Forces and potentials from energy bounds for ¹A₁g, ³T₁u and ¹T₁u in He₆¹⁰⁺ (regular octahedron, R = 1.25 bohr)

Two electrons move in the continuum around fixed nuclei: He(1) and He(2) are the poles of a regular octahedron with every edge R, and He(3), He(4), He(5) and He(6) go round its equator, where R = 1.25. In atomic units Ĥ = h₁ + h₂ + 1/r₁₂, with h = −∇²/2 − 2/r_He(1) − 2/r_He(2) − 2/r_He(3) − 2/r_He(4) − 2/r_He(5) − 2/r_He(6). Energies omit the nuclear repulsion, 12·4/1.25 + 3·4/1.7678 ≈ 45.188. The point group is Oh, with He(1) at (0, 0.88, 0) and the others placed by symmetry. In each of the sectors ¹A₁g (totally symmetric), ³T₁u (transforming like z) and ¹T₁u, the levels are E₀ ≤ E₁ ≤ …, with each multiplet counted once. What does an enclosure of E₀ prove about the exact state?

Bounds are rounded outwards (lower ones and ρ down, upper ones up), and the factor 2λ + 2c − s is rounded up. Relative widths come from the printed numbers.

Certified lower bounds on the levels of h include −11.299 (1a₁g), −9.164 (1t₁u), −7.562 (1eg), −6.354 (2a₁g) and −4.937 (2t₁u). Their sums bound the levels of Ĥ, as the repulsion is positive. Bazley's projection, 1/r₁₂ ≥ (Q r₁₂ Q)⁻¹ with Q spanned by the pairs of 33 orbitals, restores part of it:

sector | some low configurations without repulsion | Bazley's E₀ ≥ | Bazley's E₁ ≥
¹A₁g | (1a₁g)² −22.598, (1t₁u)² −18.328, 1a₁g 2a₁g −17.653 | −21.532 | −17.314
³T₁u | 1a₁g 1t₁u −20.463, 1t₁u 1eg −16.726, 1a₁g 2t₁u −16.236 | −19.688 | −16.079
¹T₁u | 1a₁g 1t₁u −20.463, 1t₁u 1eg −16.726, 1a₁g 2t₁u −16.236 | −19.371 | −15.713

A normalized ψ of K correlated Gaussians has λ = ⟨Ĥ⟩ and r = (Ĥ − λ)ψ. Even with half its kinetic energy, h is certified to stay above −13.6. So with T the electrons' kinetic energy and any s > 0, Ĥ + c ≥ (T + s)/2 for c = 27.2 + s/2. Given ρ ≤ E₁ and μ ≥ ⟨r|(Ĥ + c)⁻¹|r⟩, the weighted Temple inequality bounds λ − E₀ by ε = μ(ρ + c)/(ρ − λ). Where Bazley's bound on E₀ is closer, ε is the distance to that. The part χ of ψ orthogonal to the exact state lies above ρ and has ⟨χ|Ĥ − E₀|χ⟩ ≤ ε, so ‖χ‖² ≤ b = ε/(ρ − λ) and ⟨χ|T|χ⟩ ≤ τ = 2ε + (2λ + 2c − s)b. By hydrogen's inequality ⟨χ|1/r|χ⟩ ≤ ‖χ‖‖∇χ‖, its 1/r₁₂ is at most √(bτ), and its Σ1/r over both electrons twice that. For an operator A ≥ 0, √⟨A⟩ obeys the triangle inequality, so the exact mean lies between the two values (√⟨ψ|A|ψ⟩ ± √⟨χ|A|χ⟩)², once the larger is divided by 1 − b. Each step is rounded outwards, with μ covering the rounding of λ, and each ± has one more unit in its last digit for the rounding of the root before it. Each Σ1/r is averaged over equivalent centres.

¹A₁g has ρ = −17.314, s = 5 and c = 29.7. Some smaller bases give:

K | λ | μ | ε | b | τ | √(T in ψ) ± √τ | exact T
8 | −21.4837 | 0.00931 | 0.0277 | 0.00665 | 0.132 | 1.963 ± 0.365 | [2.5, 5.5]
16 | −21.48718 | 0.000855 | 0.00254 | 0.000609 | 0.0121 | 1.964 ± 0.111 | [3.43, 4.31]
32 | −21.487477 | 9.91×10⁻⁵ | 0.000295 | 7.07×10⁻⁵ | 0.00140 | 1.9646 ± 0.0376 | [3.71, 4.01]

At K = 64 (110 s), λ = −21.4875102 and μ = 8.03×10⁻⁶. Rounding up, ε = 0.0000239, b = 0.0000239/4.1735102 = 5.73×10⁻⁶, τ = 2·0.0000239 + 11.43·5.73×10⁻⁶ = 0.000114 and √(bτ) = 2.56×10⁻⁵.

A | mean in ψ | its root ± √(bound in χ) | exact mean | relative width
T | 3.85987 | 1.9647 ± 0.0108 | [3.817, 3.903] | 2.2%
1/r₁₂ | 1.047819 | 1.02363 ± 0.00507 | [1.037, 1.059] | 2.1%
Σ1/r_He(1) | 2.199600 | 1.48310 ± 0.00717 | [2.178, 2.221] | 2.0%

³T₁u has ρ = −16.079, s = 5 and c = 29.7. Some smaller bases give:

K | λ | μ | ε | b | τ | √(T in ψ) ± √τ | exact T
16 | −19.6678 | 0.00561 | 0.0202 | 0.00563 | 0.126 | 2.330 ± 0.356 | [3.8, 7.3]
32 | −19.66994 | 0.000708 | 0.00269 | 0.000750 | 0.0167 | 2.330 ± 0.131 | [4.8, 6.1]
64 | −19.670201 | 8.71×10⁻⁵ | 0.000331 | 9.22×10⁻⁵ | 0.00206 | 2.3305 ± 0.0455 | [5.22, 5.65]

At K = 128 (140 s), λ = −19.6702293 and μ = 1.10×10⁻⁵. Rounding up, ε = 0.0000418, b = 0.0000418/3.5912293 = 1.17×10⁻⁵, τ = 2·0.0000418 + 15.06·1.17×10⁻⁵ = 0.000260 and √(bτ) = 5.52×10⁻⁵.

A | mean in ψ | its root ± √(bound in χ) | exact mean | relative width
T | 5.43136 | 2.3305 ± 0.0163 | [5.35, 5.51] | 2.9%
1/r₁₂ | 0.776095 | 0.88096 ± 0.00744 | [0.763, 0.790] | 3.5%
Σ1/r_He(1) | 2.15647 | 1.4685 ± 0.0107 | [2.125, 2.189] | 3.0%

¹T₁u has ρ = −15.713, s = 5 and c = 29.7. Some smaller bases give:

K | λ | μ | ε | b | τ | √(T in ψ) ± √τ | exact T
16 | −19.2898 | 0.00655 | 0.0257 | 0.00719 | 0.166 | 2.313 ± 0.409 | [3.6, 7.5]
32 | −19.29233 | 0.00110 | 0.00430 | 0.00121 | 0.0278 | 2.314 ± 0.168 | [4.6, 6.2]
64 | −19.292704 | 0.000135 | 0.000528 | 0.000148 | 0.00340 | 2.3136 ± 0.0585 | [5.08, 5.63]

At K = 128 (130 s), λ = −19.2927493 and μ = 1.85×10⁻⁵. Rounding up, ε = 0.0000723, b = 0.0000723/3.5797493 = 2.02×10⁻⁵, τ = 2·0.0000723 + 15.82·2.02×10⁻⁵ = 0.000465 and √(bτ) = 9.70×10⁻⁵.

A | mean in ψ | its root ± √(bound in χ) | exact mean | relative width
T | 5.35299 | 2.3137 ± 0.0217 | [5.25, 5.46] | 3.9%
1/r₁₂ | 1.095782 | 1.04680 ± 0.00986 | [1.075, 1.117] | 3.8%
Σ1/r_He(1) | 2.14513 | 1.4646 ± 0.0141 | [2.103, 2.187] | 3.9%

The total energy E is E₀ ∈ [λ − ε, λ] plus the centres' own [45.1882, 45.1883]. The virial theorem gives the force on a uniform stretch, −R dE/dR = E + ⟨T⟩:

state | E | E + ⟨T⟩ | dE/dR | the frame tends to
¹A₁g | [23.7006, 23.7008] | [27.5176, 27.6038] | [−22.084, −22.014] | expand
³T₁u | [25.5179, 25.5181] | [30.8679, 31.0281] | [−24.83, −24.69] | expand
¹T₁u | [25.8953, 25.8956] | [31.1453, 31.3556] | [−25.09, −24.91] | expand

The exact means are ordered (with overlapping ones in braces) as follows.
T: ¹A₁g < {¹T₁u, ³T₁u}
1/r₁₂: ³T₁u < ¹A₁g < ¹T₁u
Σ1/r_He(1): {¹T₁u, ³T₁u, ¹A₁g}